A donor with 45 nuclei, in a field

An electron spin 1/2 has H = 1000 Sᶻ + Σ A S·I (model values, MHz) with 1 × ⁷⁵As (I = 3/2, A = 50), 4 × ²⁹Si (I = 1/2, A = 40), 4 × ²⁹Si (I = 1/2, A = 20), 12 × ²⁹Si (I = 1/2, A = 8) and 24 × ²⁹Si (I = 1/2, A = 4). Bound the lowest energy E at M = Sᶻ + Σ Iᶻ = −14, 0 and 17.

Bounds are rounded outwards (lower ones down, upper ones up), and the pieces' minima and the coefficients in Hψ/ψ are rounded down. Gains and percentages come from the printed bounds.

A star of bonds has no sign problem, so by Perron–Frobenius each group's total spin K is maximal in the lowest state, K = (3/2, 2, 2, 6, 12). Give each a piece A S·K + βSᶻ − μm, with m = Sᶻ + Kᶻ. These sum to H − μM if Σβ = 1000 + 4μ, and then E ≥ μM + the sum of their minima. Their lower Breit–Rabi levels are −A/4 − μm − ½√(A²(K+½)² + 2Aβm + β²), or AK/2 ± β/2 − μm in the stretched states m = ±(K+½). With μ = 0, β = (370, 326, 165, 90, 49) gives E ≥ −226.918 − 207.102 − 104.531 − 70.418 − 49.500 = −658.469 at every M.

Barta's bound is E ≥ min Hψ/ψ for any ψ > 0, with the off-diagonal elements made negative. View a group as 2K qubits with n up, and take ψ = Π zⁿ. To the diagonal energy, flip-flops add −Σ|A|z(2K − n)/2 with the electron up, and −Σ|A|n/(2z) with it down.

M = −14. The basis state Sᶻ = −1/2, Kᶻ = (3/2, 2, 1, −6, −12) gives E ≤ −(1000 + 50×3/2 + 40×2 + 20×1 − 8×6 − 4×12)/2 = −539.5. With μ = −9.7 the minima are:
  A = 50, β = 334.2, at m = 1: −12.5 + 9.7 − ½√(100² + 33420 + 334.2²) ≥ −199.720
  A = 40, β = 295, at m = 3/2: −10 + 14.55 − ½√(100² + 35400 + 295²) ≥ −177.402
  A = 20, β = 209, at m = 1/2: −5 + 4.85 − ½√(50² + 4180 + 209²) ≥ −112.357
  A = 8, β = 72, at m = −13/2 (stretched): 24 − 36 − 63.05 ≥ −75.050
  A = 4, β = 51, at m = −25/2 (stretched): 24 − 25.5 − 121.25 ≥ −122.750
So E ≥ −199.720 − 177.402 − 112.357 − 75.050 − 122.750 + 135.8 = −551.479. With z = (4.9, 4.9, 4.1, 0.48, 0.19), Hψ/ψ is at least:
  electron up, Σn = 9: −601.16 + 147.5n₁ + 118n₂ + 51n₃ + 5.92n₄ + 2.38n₅, least at (0, 0, 0, 0, 9): −579.74
  electron down, Σn = 10: −354.5 − 30.103n₁ − 24.082n₂ − 12.44n₃ − 12.334n₄ − 12.527n₅, least at (3, 4, 0, 0, 3): −578.718
So E ≥ −579.74 by Barta. Diagonalizing 1001 states certifies [−543.5540, −543.5539], with ⟨Kᶻ⟩ ≈ (1.49, 1.99, 1.01, −5.99, −12.00).

M = 0. The basis state Sᶻ = −1/2, Kᶻ = (3/2, 2, 2, 6, −11) gives E ≤ −(1000 + 50×3/2 + 40×2 + 20×2 + 8×6 − 4×11)/2 = −599.5. With μ = −2.8 the minima are:
  A = 50, β = 319.8, at m = 1: −12.5 + 2.8 − ½√(100² + 31980 + 319.8²) ≥ −199.603
  A = 40, β = 282, at m = 3/2: −10 + 4.2 − ½√(100² + 33840 + 282²) ≥ −181.417
  A = 20, β = 141, at m = 3/2: −5 + 4.2 − ½√(50² + 8460 + 141²) ≥ −88.609
  A = 8, β = 102, at m = 9/2: −2 + 12.6 − ½√(52² + 7344 + 102²) ≥ −60.906
  A = 4, β = 144, at m = −21/2: −1 − 29.4 − ½√(50² − 12096 + 144²) ≥ −83.174
So E ≥ −199.603 − 181.417 − 88.609 − 60.906 − 83.174 = −613.709. With z = (4.3, 4.3, 4.3, 4.3, 4.3), Hψ/ψ is at least:
  electron up, Σn = 23: −896.8 + 132.5n₁ + 106n₂ + 53n₃ + 21.2n₄ + 10.6n₅, least at (0, 0, 0, 0, 23): −653
  electron down, Σn = 24: −354.5 − 30.814n₁ − 24.652n₂ − 12.326n₃ − 4.931n₄ − 2.466n₅, least at (3, 4, 4, 12, 1): −656.492
So E ≥ −656.492 by Barta. Diagonalizing 2600 states certifies [−603.0767, −603.0766], with ⟨Kᶻ⟩ ≈ (1.50, 2.00, 2.00, 5.99, −10.98).

M = 17. The basis state Sᶻ = −1/2, Kᶻ = (3/2, 2, 2, 6, 6) gives E ≤ −(1000 + 50×3/2 + 40×2 + 20×2 + 8×6 + 4×6)/2 = −633.5. With μ = −1.7 the minima are:
  A = 50, β = 325, at m = 1: −12.5 + 1.7 − ½√(100² + 32500 + 325²) ≥ −203.236
  A = 40, β = 285, at m = 3/2: −10 + 2.55 − ½√(100² + 34200 + 285²) ≥ −184.527
  A = 20, β = 143, at m = 3/2: −5 + 2.55 − ½√(50² + 8580 + 143²) ≥ −91.233
  A = 8, β = 76, at m = 11/2: −2 + 9.35 − ½√(52² + 6688 + 76²) ≥ −54.230
  A = 4, β = 164.2, at m = 11/2: −1 + 9.35 − ½√(50² + 7224.8 + 164.2²) ≥ −87.419
So E ≥ −203.236 − 184.527 − 91.233 − 54.230 − 87.419 − 28.9 = −649.545. With z = (6.83, 7.96, 16.9, 43.8, 88.6), Hψ/ψ is at least:
  electron up, Σn = 40: −7825.75 + 195.75n₁ + 179.2n₂ + 179n₃ + 179.2n₄ + 179.2n₅, least at (0, 4, 4, 12, 20): −658.55
  electron down, Σn = 41: −354.5 − 28.661n₁ − 22.513n₂ − 10.592n₃ − 4.092n₄ − 2.023n₅, least at (3, 4, 4, 12, 18): −658.421
So E ≥ −658.55 by Barta. Diagonalizing 450 states certifies [−637.2674, −637.2673], with ⟨Kᶻ⟩ ≈ (1.50, 2.00, 2.00, 5.98, 6.03).

Each bound's distance from the upper end of E's enclosure, relative to that end's gain below the basis state. The last two bounds optimize a log ψ that is quadratic in the n's:
M | gain | pieces | Barta | quadratic, lower | quadratic, upper
−14 | 4.0539 | 195% | 893% | −544.64 (27%) | −543.5496 (0.11%)
0 | 3.5766 | 297% | 1493% | −605.24 (60%) | −603.0749 (0.048%)
17 | 3.7673 | 326% | 565% | −638.68 (37%) | −637.2656 (0.045%)